Au²³⁺ with a weaker or stronger exclusion principle

The gold ion Au²³⁺ has 56 electrons and a fixed nucleus, with H = Σᵢ(−½∇ᵢ² − 79/rᵢ) + W (continuum, nonrelativistic, atomic units), where W sums 1/rᵢⱼ over 1540 pairs. Suppose that the electrons were fermions with g spin states: g = 2 is the real case, and g = 56 has the same lowest energy as bosons. Bound the lowest energy E(g) for g = 1, 2, 6, 8, 12 and 56.

Bounds on energies and on their ratios are rounded outwards (lower ones down, upper ones up). Gaps and percentages come from the printed numbers.

Without W, shell n holds gn² particles at −3120.5/n²:

g | shell populations | Σ 1/(2n²) | E(g) ≥
1 | 1, 4, 9, 16, 25, 1 | 181/72 | −15690
2 | 2, 8, 18, 28 | 31/8 | −24184
6 | 6, 24, 26 | 67/9 | −46461
8 | 8, 32, 16 | 80/9 | −55476
12 | 12, 44 | 23/2 | −71772
56 | 56 | 28 | −174748

Smearing the 56 electrons to Gaussians of width s lowers their repulsion, and their difference from a screening charge (charges q shaped like exp(−r²/a²)) has a positive Coulomb energy. Dropping that square gives Onsager's inequality W ≥ Σᵢu(rᵢ) − D, with u(r) = maxₛ[Σq erf(r/√(a² + s²))/r − 1/(√(2π)s)] and D = ΣΣqq′/√(π(a² + a′²)). That leaves independent electrons, whose lowest levels we add up. This holds for every g, with g(2l + 1) places in each level of −½∇² − 79/r + u.

For g = 1, (q, a) = (1.9, 0.031), (6.4, 0.089), (16, 0.23), (31.4, 0.57) gives D ≤ 3559.39 and, per electron, the lower bounds 1s −2869.80, 2s −567.33, 2p³ −559.19, 3s −179.67, 3p³ −174.84, 3d⁵ −165.30, 4s −67.86, 4p³ −65.13, 4d⁵ −59.80, 4f⁷ −52.19, 5s −30.12, 5p³ −28.69, 5d⁵ −25.92, 5f⁷ −22.05, 5g⁹ −17.24, 6s −16.63, so E(1) ≥ −8144.90 − 3559.39 ≥ −11705. Hartree–Fock for 1s 2s 2p³ 3s 3p³ 3d⁵ 4s 4p³ 4d⁵ 4f⁷ 5s 5p³ 5d⁵ 5f⁷ 5g⁹ 6s gives E(1) ≤ −11562.

For g = 2, (q, a) = (1.6, 0.018), (6.2, 0.053), (16.3, 0.14), (31.6, 0.37) gives D ≤ 5564.74 (the unrounded sum of self-energies near 56.7, 289, 757, 1077 and cross terms near 200, 208, 154, 762, 591, 1469) and, per electron, the lower bounds 1s² −2736.98, 2s² −482.61, 2p⁶ −466.67, 3s² −133.55, 3p⁶ −125.75, 3d¹⁰ −110.85, 4s² −47.23, 4p⁶ −43.73, 4d¹⁰ −37.19, 4f¹⁰ −28.33, so E(2) ≥ −12381.34 − 5564.74 ≥ −17947. Hartree–Fock for [Kr] 4d¹⁰ 4f¹⁰ gives E(2) ≤ −17646.

For g = 6, (q, a) = (2.8, 0.012), (3.9, 0.027), (19.9, 0.065), (29.2, 0.22) gives D ≤ 10931.21 and, per electron, the lower bounds 1s⁶ −2407.40, 2s⁶ −331.43, 2p¹⁸ −294.67, 3s⁶ −81.01, 3p¹⁸ −69.83, 3d² −51.56, so E(6) ≥ −23583.16 − 10931.21 ≥ −34515. Hartree–Fock for 1s⁶ 2s⁶ 2p¹⁸ 3s⁶ 3p¹⁸ 3d² gives E(6) ≤ −33735.

For g = 8, (q, a) = (3.4, 0.011), (5.4, 0.026), (27.3, 0.071), (19.7, 0.23) gives D ≤ 13487.11 and, per electron, the lower bounds 1s⁸ −2281.13, 2s⁸ −283.22, 2p²⁴ −240.12, 3s⁸ −71.95, 3p⁸ −60.65, so E(8) ≥ −27338.48 − 13487.11 ≥ −40826. Hartree–Fock for 1s⁸ 2s⁸ 2p²⁴ 3s⁸ 3p⁸ gives E(8) ≤ −39833.

For g = 12, (q, a) = (3.1, 0.0093), (7.9, 0.02), (30, 0.071), (15, 0.13) gives D ≤ 18595.65 and, per electron, the lower bounds 1s¹² −2078.91, 2s¹² −209.33, 2p³² −160.02, so E(12) ≥ −32579.52 − 18595.65 ≥ −51176. Hartree–Fock for 1s¹² 2s¹² 2p³² gives E(12) ≤ −49775.

For g = 56, (q, a) = (1.9, 0.0058), (13.7, 0.012), (28.1, 0.022), (12.3, 0.042) gives D ≤ 57630.10 (the unrounded sum of self-energies near 248, 6240, 14319, 1437 and cross terms near 2204, 2648, 622, 17334, 4353, 8226) and, per electron, the lower bounds 1s⁵⁶ −984.47, so E(56) ≥ −55130.32 − 57630.10 ≥ −112761. Hartree–Fock for 1s⁵⁶ gives E(56) ≤ −108202. By hand, 56 copies of exp(−ζr) with ζ = 79 − 5 × 55/16 = 61.8125 give −56ζ²/2 ≤ −106981.

Each gap, split by evaluating the steps in the determinant, against its exchange and self-interaction energy X (uncertified):

g | gap | gap/upper bound's size | smearing loss | dropped square | the rest | X | gap/X
1 | 143 | 1.2% | 52 | 88 | 3 | 250 | 0.57
2 | 301 | 1.7% | 131 | 166 | 4 | 315 | 0.96
6 | 780 | 2.3% | 347 | 426 | 7 | 447 | 1.7
8 | 993 | 2.5% | 434 | 552 | 7 | 499 | 2.0
12 | 1401 | 2.8% | 601 | 788 | 12 | 589 | 2.4
56 | 4559 | 4.2% | 1783 | 2737 | 39 | 1035 | 4.4

Thomas–Fermi theory would make E proportional to g^(2/3), which ratios of the bounds can test.

g | (g/2)^(2/3) | E(g)/E(2), certified | that scaling is
1 | 0.630 | 0.644 to 0.664 | too small
6 | 2.080 | 1.879 to 1.956 | too large
8 | 2.520 | 2.219 to 2.314 | too large
12 | 3.302 | 2.773 to 2.901 | too large
56 | 9.221 | 6.028 to 6.391 | too large

So the exclusion principle costs Au²³⁺ between 90255 and 95115 hartree.